Weighted clusters for the spin-1 Heisenberg model with single-ion anisotropy on a planar tiling (3.5²; 5⁴; 5⁶), J = (1, −1, 0.2), Δ = 1, D = −1

Spins 1 sit on an infinite planar tiling with the polygons (3.5²; 5⁴; 5⁶) around its vertices. Its 2D cell has ten sites (A, B1 to B3, C1 to C6), and B1(−1,1) is B1 shifted by (−1,1) cells. Each cell's 18 bonds form three symmetry classes:
class 1, J₁ = 1: A–B1, A–B1(−1,1), A–B2, A–B2(0,1), A–B3, A–B3(−1,0) (making a connected net)
class 2, J₂ = −1: B1–C1, B1–C6, B2–C3(−1,0), B2–C4, B3–C2, B3–C5(0,1) (making three-site paths)
class 3, J₃ = 0.2: C1–C2, C1–C3, C2–C3, C4–C5, C4–C6, C5–C6 (making triangles)
H = Σ J (SˣᵢSˣⱼ + SʸᵢSʸⱼ + Δ SᶻᵢSᶻⱼ) + D Σ (Sᶻᵢ)² counts each bond once, with Δ = 1, D = −1 and ħ = 1. Bound the ground-state energy per site, e.

Bounds are rounded outwards (lower ones down, upper ones up). Gaps and percentages come from the printed numbers.

Let t₁, t₂, t₃ be the means of ⟨SˣSˣ + SʸSʸ⟩ over each class, z₁, z₂, z₃ those of ⟨SᶻSᶻ⟩ over each class and q(A), q(B), q(C) those of ⟨(Sᶻ)²⟩ over each letter's sites. Then e = 0.6 t₁ − 0.6 t₂ + 0.12 t₃ + 0.6 z₁ − 0.6 z₂ + 0.12 z₃ − 0.1 q(A) − 0.3 q(B) − 0.6 q(C). One bond splits by its total Sᶻ, with levels −2, 1, −1, −1, 1, 1 in class 1; −1, 2, 1, 1, −1, −1 in class 2; −0.4, 0.2, −0.2, −0.2, 0.2, 0.2 in class 3. (Sᶻ)² is 0 or 1. Term by term, e ≥ −(3/5) × 2 − (8/5) × 1 − (3/5) × 0.4 = −3.0400.

Any state bounds e from above. These repeat a unit along the given cell vectors, perhaps with commuting or disjoint gates on top, so that interval arithmetic can evaluate them on the infinite lattice.
optimized unit | repeated by | e ≤
ten unentangled spins | (1,0) (0,1) | −2.08 + 10⁻⁶
one 10-site, three 3-site and one 1-site cluster | (1,0) (1,−2) | −2.1120
one 10-site cluster joined by one 3-site and two 2-site gates | (1,0) (0,1) | −2.1265

For Anderson's cluster bound, spread one cell's total couplings, 6 for t₁, −6 for t₂, 1.2 for t₃, 6 for z₁, −6 for z₂, 1.2 for z₃, −1 for q(A), −3 for q(B) and −6 for q(C), over the matching terms in a cluster, to make an operator W. Averaged over its symmetry copies, ⟨W⟩ = 10e in the ground state, so e ≥ λ/10 for its lowest eigenvalue λ. The weights can be tuned, and other terms added with weights that cancel over equivalent places, since neither changes that average. These are four of 17 clusters tried with tuned weights, each the best trade-off of bound and simplicity in its size range, except III, picked as a weaker contrast:
I, a pentagon: A, B1, C1, C2, B3
II, a pentagon with two of its nine neighbours: A, B1, C1, C2, B3, B2, B2(0,1)
III, C1 with two of its three neighbours and four further sites: C1, C2, C3, B3, B2(1,0), A, A(1,−1)
IV, a pentagon with three of its nine neighbours and one further site: A, B1, C1, C2, B3, C3, B2(1,0), B3(−1,0), B1(−1,1)

The table has certified lower bounds on e, with the number of free weights in brackets. The gap is from a row's best bound to the best trial state's energy, relative to 1.4598, that state's depth below the infinite-temperature energy −2/3.
cluster | sites | bonds by class | equal weights | tuned weights | added pair terms | added three-site terms | gap | seconds
I | 5 | 2+2+1 | −2.2500 | none free | none free | none free | 8.5% | 0.1
II | 7 | 4+2+1 | −2.1893 | −2.1827 (3) | −2.1827 (7) | −2.1827 (18) | 3.8% | 0.6
III | 7 | 2+2+3 | −2.5181 | −2.5118 (3) | −2.3233 (10) | −2.3233 (37) | 13% | 2
IV | 9 | 4+3+3 | −2.3543 | −2.1824 (9) | −2.1710 (24) | not run | 3.0% | 14
On IV, tuned weights close 75% of the gap from −2.3543 and added pair terms 5.0%. The 5 sites of I beat the 7 of III by 0.0733.

Number the sites of II from 1 to 7. Each row's terms share its weight evenly.
for | terms | equal weight | mean in a ground state of that W | tuned weight
t₁ | 1–2, 1–5 | 3 | −0.391 | 3.5
t₁ | 1–6, 1–7 | 3 | −0.792 | 2.5
t₂ | 2–3, 4–5 | −6 | 0.043 | −6
t₃ | 3–4 | 1.2 | −0.197 | 1.2
z₁ | 1–2, 1–5 | 3 | −0.036 | 3.6
z₁ | 1–6, 1–7 | 3 | −0.612 | 2.4
z₂ | 2–3, 4–5 | −6 | 0.911 | −6
z₃ | 3–4 | 1.2 | −0.976 | 1.2
q(A) | 1 | −1 | 0.741 | −1
q(B) | 2, 5 | −1.5 | 0.931 | −1.8
q(B) | 6, 7 | −1.5 | 0.817 | −1.2
q(C) | 3, 4 | −6 | 0.983 | −6
Equal weights let z₁ be −0.612 on 1–6 but −0.036 on the equivalent 1–2. Tuning gives these two terms the weights 1.2 and 1.8, and both means become −0.879 in a mixture of the tuned W's lowest states. For total Sᶻ = 3, 4, 5, 6, 7, W's lowest levels are −20.8533, −20.6289, −21.8269, −15.1390, −8.8000, and no other sector goes below the least of them. With these rounded weights, interval Cholesky factorization proves W ≥ −21.8270, so e ≥ −2.1827.

The best lower bound is the table's entry for IV with added pair terms, whose certificate isn't printed. So −2.1710 ≤ e ≤ −2.1265, which is 0.0465 to 0.0910 below the unentangled state's −2.08.
uncertified mean | optimum of cluster IV | best trial state | difference × coefficient in e
t₁ | −0.3111 | −0.1562 | 0.0929
t₂ | 0.0163 | 0.0025 | 0.0083
t₃ | −0.0009 | 0.0001 | 0.0001
z₁ | −0.8829 | −0.9482 | −0.0392
z₂ | 0.9660 | 0.9851 | −0.0115
z₃ | 0.9589 | 0.9997 | 0.0049
q(A) | 0.9046 | 0.9574 | −0.0053
q(B) | 0.9705 | 0.9855 | −0.0045
q(C) | 0.9976 | 0.9999 | −0.0014
The last column adds up to 0.0443, which differs from cluster IV's gap of 0.0445 owing to rounding.

Retuning cluster II, without added terms, at other values of D gives these bounds, beside some of its uncertified means:
D | e ≥ | q(A) | q(B) | q(C)
−1.75 | −2.9193 | 0.92 | 0.98 | 1.00
−1.5 | −2.6734 | 0.91 | 0.98 | 1.00
−1.25 | −2.4278 | 0.90 | 0.97 | 1.00
−0.75 | −1.9381 | 0.88 | 0.97 | 1.00
−0.5 | −1.6942 | 0.87 | 0.96 | 1.00
0 | −1.3126 | 0.67 | 0.67 | 0.67
Used as a trial state at another D, the original ground state has energy e + (0.1 q(A) + 0.3 q(B) + 0.6 q(C))(D + 1), which can't be below that row's bound. Since e ≤ −2.1265, D = −0.5 gives 0.1 q(A) + 0.3 q(B) + 0.6 q(C) ≥ (−1.6942 + 2.1265)/0.5 ≥ 0.864.